Blume–Emery–Griffiths model on the close-packed bilayer, with J₁, J₁′, J₂, K₁, h and D

The infinite close-packed bilayer consists of the integer points (x, y, z) with z = 0 or 1 and x − y ≡ z mod 3, with metric R² = x² + xy + y² + 2z². Each site has a spin S = 0 or ±1, and H = Σ J SᵢSⱼ + Σ K Sᵢ²Sⱼ² + Σ D Sᵢ² − Σ h Sᵢ, counting each pair once, with couplings labelled by symmetry class.

class | R² | example | pairs per site
1 | 3 | (0,0,0) to (1,1,0), Δz = 0 | 3
1′ | 3 | (0,0,0) to (1,0,1), Δz = ±1 | 3/2
2 | 6 | (0,0,0) to (0,2,1) | 3/2

Bound the ground-state energy per site, E₀, for (J₁, J₁′, J₂, K₁, h, D) = (12, 13, 5, 7, 89, 1), (4, 2, −2, 1, 6, 2), (5, −5, 1, 5, 4, 4) and (3, −3, 2, −1, 16, 1).

With spatial averages M = ⟨S⟩, Q = ⟨S²⟩, C = ⟨SᵢSⱼ⟩ and X = ⟨Sᵢ²Sⱼ²⟩, the energy per site is E = 3J₁C₁ + (3/2)J₁′C₁′ + (3/2)J₂C₂ + 3K₁X₁ − hM + DQ. An inequality that holds in every state of a small cluster can be averaged over all the cluster's symmetry images. That makes it a linear constraint on these moments in any configuration, periodic or not. Below, a, b, c, … are the values on a cluster's sites, in order, and brackets give the classes of their pairs. Each step adds a constraint that the last optimum violates, and minimizes E again. The steps were picked from a wider search, with the final certificate known.

For (12, 13, 5, 7, 89, 1), E = −89M + Q + 36C₁ + (39/2)C₁′ + (15/2)C₂ + 21X₁. Term by term, E ≥ −152 at the moments (M, Q, C₁, C₁′, C₂, X₁) = (1, 0, −1, −1, −1, 0).
On the site a (0,0,0), the integer N = a has ⟨N⟩ = M and ⟨N²⟩ = Q, so N(N−1) ≥ 0 gives L₁ = −M + Q ≥ 0. It was −1 at the last optimum; now linear programming gives E ≥ −151 at (1, 1, −1, −1, −1, 0).
On the equilateral triangle a (0,0,0), b (1,1,0), c (−1,2,0) [all pairs in class 1], (a+b+c−1)(a+b+c−2) ≥ 0 gives L₂ = 2 − 9M + 3Q + 6C₁ ≥ 0. It was −10; now E ≥ −91 at (1, 1, 2/3, −1, −1, 0).
On (0,0,0), (1,1,0), (1,0,1) [ab in class 1; ac, bc in 1′], (a+b+c−1)(a+b+c−2) ≥ 0 gives L₃ = 2 − 9M + 3Q + 2C₁ + 4C₁′ ≥ 0. It was −20/3; now E ≥ −117/2 at (1, 1, 2/3, 2/3, −1, 0).
On the sites of L₂, −a² − b² − c² + a²b² + a²c² + b²c² ≥ −1 in all 3³ states, so L₄ = 1 − 3Q + 3X₁ ≥ 0. It was −2; now E ≥ −89/2 at (1, 1, 2/3, 2/3, −1, 2/3).
On a (0,0,0), b (1,1,0), c (−1,2,0), d (1,0,1), e (0,2,1) [ab, ac, bc, de in 1; ad, bd, be, ce in 1′; ae, cd in 2], N = a+b+c+d+e has ⟨N⟩ = 5M and ⟨N²⟩ = 5Q + 8C₁ + 8C₁′ + 4C₂, so (N−2)(N−3) ≥ 0 gives L₅ = 6 − 25M + 5Q + 8C₁ + 8C₁′ + 4C₂ ≥ 0. It was −22/3; now E ≥ −123/4 at (1, 1, 2/3, 2/3, 5/6, 2/3).
On the regular octahedron a (0,0,0), b (1,1,0), c (−1,2,0), d (1,0,1), e (−1,1,1), f (0,2,1) [ab, ac, bc, de, df, ef in 1; ad, ae, bd, bf, ce, cf in 1′; af, be, cd in 2], N = a+b+c+d+e+f has ⟨N⟩ = 6M and ⟨N²⟩ = 6Q + 12C₁ + 12C₁′ + 6C₂, so (N−3)(N−4) ≥ 0 gives L₆ = 2 − 7M + Q + 2C₁ + 2C₁′ + C₂ ≥ 0. It was −1/2; now E ≥ −115/4 at (1/2, 1/2, 1/6, 1/6, 1/3, 1/6).
The certificate is E + 115/4 = (7/8)L₁ + (25/8)L₂ + (9/8)L₃ + 7L₄ + (7/8)L₅ + 4L₆, in which no term is negative. From above, a search of periodic cells suggests S = +1 where y + 2z ≡ 0, 1 mod 4; otherwise S = 0 (8-site cell). Per cell SᵢSⱼ sums to 4 over 24, 2 over 12 and 4 over 12 pairs, which matches the optimum, so E₀ = −115/4.
Relative to the ordering energy (a uniformly random configuration’s energy minus this one’s), 10 + 115/4 = 155/4, the gap went 318%, 315%, 161%, 77%, 41%, 5.2%, 0, and dropping one constraint reopens it to 0.50% (L₁), 54% (L₂), 3.9% (L₃), 35% (L₄), 4.5% (L₅) or 5.2% (L₆). The simpler choice of S = +1 where x + y + z ≡ 0 mod 2; otherwise S = 0 (4-site cell) has moments (1/2, 1/2, 1/6, 1/3, 0, 1/6), so the certificate's nonzero term is L₃ = 2/3, and it lies (9/8)·(2/3) = 3/4 above the lower bound.

For (4, 2, −2, 1, 6, 2), E = −6M + 2Q + 12C₁ + 3C₁′ − 3C₂ + 3X₁. With L₁ to L₆, E ≥ −46/3 at (−1/3, 1/3, −1, −1, 1, 0).
On (0,0,0), (1,1,0) [in class 1], (a+b)(a+b−1) ≥ 0 gives L₇ = −M + Q + C₁ ≥ 0. It was −1/3; now E ≥ −83/6 at (−1/6, 5/6, −1, −1, 1, 1/2).
On the sites of L₇, ab + a²b² ≥ 0 in all 3² states, so L₈ = C₁ + X₁ ≥ 0. It was −1/2; now E ≥ −37/3 at (−1/9, 1, −1, −1, 1, 1).
On the regular tetrahedron a (2,−1,0), b (0,0,0), c (1,1,0), d (1,0,1) [ab, ac, bc in 1; ad, bd, cd in 1′], N = a+b+c+d has ⟨N⟩ = 4M and ⟨N²⟩ = 4Q + 6C₁ + 6C₁′, so N(N−1) ≥ 0 gives L₉ = −2M + 2Q + 3C₁ + 3C₁′ ≥ 0. It was −34/9; now E ≥ −77/9 at (−1/9, 1, −1, 7/27, 1, 1).
On the sites of L₆, N = d+e+f−a−b−c has ⟨N⟩ = 0 and ⟨N²⟩ = 6Q + 12C₁ − 12C₁′ − 6C₂, so N(N−1) ≥ 0 gives L₁₀ = Q + 2C₁ − 2C₁′ − C₂ ≥ 0. It was −68/27; now E ≥ −31/7 at (3/7, 1, −4/21, −4/21, 1, 2/3).
On the sites of L₇, −a² − b² + a²b² ≥ −1 in all 3² states, so L₁₁ = 1 − 2Q + X₁ ≥ 0. It was −1/3; now E ≥ −101/28 at (5/14, 2/3, −5/252, −47/252, 1, 1/3).
On the sites of L₉, N = a+b+c+d has ⟨N⟩ = 4M and ⟨N²⟩ = 4Q + 6C₁ + 6C₁′, so (N−1)(N−2) ≥ 0 gives L₁₂ = 1 − 6M + 2Q + 3C₁ + 3C₁′ ≥ 0. It was −3/7; now E ≥ −7/2 at (1/4, 2/3, −1/18, −2/9, 1, 1/3).
On (0,0,0), (0,2,1) [in class 2], (a−b)(a−b−1) ≥ 0 gives L₁₃ = Q − C₂ ≥ 0. It was −1/3; now E ≥ −13/4 at (1/4, 2/3, −5/36, −5/36, 2/3, 1/3).
The certificate is E + 13/4 = (9/4)L₉ + (9/4)L₁₀ + 3L₁₁ + (1/4)L₁₂ + (3/4)L₁₃. Take S = −1 at (0,0,0), (0,2,1); S = 0 at (3,0,0), (1,0,1); otherwise S = +1, with periods (2,2,0), (−2,4,0) (8-site cell). Per cell SᵢSⱼ sums to −4 over 24, −2 over 12 and 9 over 12 pairs, and the moments are (1/4, 3/4, −1/6, −1/6, 3/4, 1/2), so E₀ = −13/4.
Relative to the ordering energy, 8/3 + 13/4 = 71/12, the gap went 204%, 179%, 154%, 90%, 20%, 6.0%, 4.2%, 0, and dropping one constraint reopens it to 114% (L₉), 90% (L₁₀), 17% (L₁₁), 3.0% (L₁₂) or 4.2% (L₁₃). The simpler choice of S = −1 where x + y ≡ 0 mod 2; otherwise S = +1 (4-site cell) has moments (0, 1, −1/3, −1/3, 1, 1), so the certificate's nonzero term is L₁₂ = 1, and it lies (1/4)·1 = 1/4 above the lower bound.

For (5, −5, 1, 5, 4, 4), E = −4M + 4Q + 15C₁ − (15/2)C₁′ + (3/2)C₂ + 15X₁. With L₁ to L₁₃, E ≥ −13/2 at (1/3, 1/3, 0, 2/3, −1, 0).
On the sites of L₁₃, (a+b)(a+b−1) ≥ 0 gives L₁₄ = −M + Q + C₂ ≥ 0. It was −1; now E ≥ −5/2 at (−2/3, 1/3, 0, 2/3, −1, 0).
On (0,0,0), (1,0,1) [in class 1′], (a−b)(a−b−1) ≥ 0 gives L₁₅ = Q − C₁′ ≥ 0. It was −1/3; now E ≥ −5/3 at (0, 1/3, 0, 1/3, −1/3, 0).
On the regular tetrahedron a (2,−1,0), b (0,0,0), c (1,1,0), d (1,0,1), add these lines, whose means follow the arrows:
  2d² → 2Q
  ab + ac + bc → 3C₁
  −2(ad + bd + cd) → −6C₁′
  a²b² + a²c² + b²c² → 3X₁
Over 3⁴ states the least sum is 0, so L₁₆ = 2Q + 3C₁ − 6C₁′ + 3X₁ ≥ 0. It was −4/3; now E ≥ −5/6 at (1/3, 1/3, 0, 1/9, 0, 0).
On a (0,0,0), b (1,1,0), c (−1,2,0), d (1,0,1), e (0,2,1), add:
  −(a + b + c + d + e) → −5M
  ab + ac + bc + de → 4C₁
  ad + bd + be + ce → 4C₁′
  ae + cd → 2C₂
  a²b² + a²c² + b²c² + d²e² → 4X₁
Over 3⁵ states the least sum is −1, so L₁₇ = 1 − 5M + 4C₁ + 4C₁′ + 2C₂ + 4X₁ ≥ 0. It was −2/9; now E ≥ −15/22 at (3/11, 3/11, 0, 1/11, 0, 0).
On the sites of L₆, N = a+b+c+d+e+f has ⟨N⟩ = 6M and ⟨N²⟩ = 6Q + 12C₁ + 12C₁′ + 6C₂, so (N−1)(N−2) ≥ 0 gives L₁₈ = 1 − 9M + 3Q + 6C₁ + 6C₁′ + 3C₂ ≥ 0. It was −1/11; now E ≥ −2/3 at (1/3, 1/3, 0, 1/9, 1/9, 0).
The certificate is E + 2/3 = (27/4)L₈ + (7/4)L₁₆ + (1/2)L₁₇ + (1/6)L₁₈ + X₁. Take S = +1 where y ≡ 0 mod 3; otherwise S = 0 (6-site cell). Per cell SᵢSⱼ sums to 0 over 18, 1 over 9 and 1 over 9 pairs, which matches the optimum, so E₀ = −2/3.
Relative to the ordering energy, 28/3 + 2/3 = 10, the gap went 58%, 18%, 10%, 1.7%, 0.15%, 0, and dropping one constraint reopens it to 38% (L₈), 10% (L₁₆), 0.28% (L₁₇) or 0.15% (L₁₈). For general couplings the multipliers are (4h − J₁′ − 13J₂ − 2D)/6 on L₄, (12J₁ + 3J₁′ − 18J₂)/4 on L₈, (2J₂ − J₁′)/4 on L₁₆, (9J₂ − 2h)/2 on L₁₇, (4h − 15J₂)/6 on L₁₈ and (J₁′ + 6K₁ + 4h + 2D − 6J₁ − 17J₂)/2 on X₁. Varying h alone, the proof holds for 4 ≤ h ≤ 9/2.

For (3, −3, 2, −1, 16, 1), E = −16M + Q + 9C₁ − (9/2)C₁′ + 3C₂ − 3X₁. With L₁ to L₁₈, E ≥ −163/10 at (4/5, 1, 2/5, 1, −1/5, 1).
On the sites of L₇, −a − b + a² + b² + ab − a²b² ≥ 0 in all 3² states, so L₁₉ = −2M + 2Q + C₁ − X₁ ≥ 0. It was −1/5; now E ≥ −91/6 at (2/3, 1, 1/3, 1, −1/3, 1).
On the sites of L₁₃, −a − b + ab ≥ −1 in all 3² states, so L₂₀ = 1 − 2M + C₂ ≥ 0. It was −2/3; now E ≥ −77/6 at (1/3, 1, −1/3, 1/3, −1/3, 1).
On the sites of L₁₆, add:
  3d − 3(a + b + c) → −6M
  2(a² + b² + c²) → 6Q
  3(ab + ac + bc) → 9C₁
  −3(ad + bd + cd) → −9C₁′
  −(a²b² + a²c² + b²c²) → −3X₁
Over 3⁴ states the least sum is −3, so L₂₁ = 1 − 2M + 2Q + 3C₁ − 3C₁′ − X₁ ≥ 0. It was −2/3; now E ≥ −397/34 at (7/17, 1, −3/17, 11/51, −3/17, 1).
On the regular octahedron a (0,0,0), b (1,1,0), c (−1,2,0), d (1,0,1), e (−1,1,1), f (0,2,1), add:
  −9(a + b + c + d + e + f) → −54M
  2(a² + b² + c² + d² + e² + f²) → 12Q
  3(ab + ac + bc + de + df + ef) → 18C₁
  3(ad + ae + bd + bf + ce + cf) → 18C₁′
  3(af + be + cd) → 9C₂
  −(a²b² + a²c² + b²c² + d²e² + d²f² + e²f²) → −6X₁
Over 3⁶ states the least sum is −15, so L₂₂ = 5 − 18M + 4Q + 6C₁ + 6C₁′ + 3C₂ − 2X₁ ≥ 0. It was −12/17; now E ≥ −23/2 at (1/2, 1, 0, 1/3, 0, 1).
The certificate is E + 23/2 = L₁₁ + (3/2)L₁₉ + (9/4)L₂₀ + 2L₂₁ + (1/4)L₂₂ + 5(1 − Q). Take S = −1 at (0,0,0), (2,1,1); otherwise S = +1, with periods (2,2,0), (−2,4,0) (8-site cell). Per cell SᵢSⱼ sums to 0 over 24, 4 over 12 and 0 over 12 pairs, which matches the optimum, so E₀ = −23/2.
Relative to the ordering energy, −2/3 + 23/2 = 65/6, the gap went 44%, 34%, 12%, 1.6%, 0, and dropping one constraint reopens it to 0.92% (L₁₁), 1.5% (L₁₉), 18% (L₂₀), 12% (L₂₁) or 1.6% (L₂₂). As C₁′ = 1/3 − (2/3)L₁₁ − L₁₉ − (1/2)L₂₀ + (1/6)L₂₂, any configuration within ε of E₀ has 1/3 − (2/3)ε ≤ C₁′ ≤ 1/3 + (2/3)ε.

The searches whose results were kept took 0.6 s.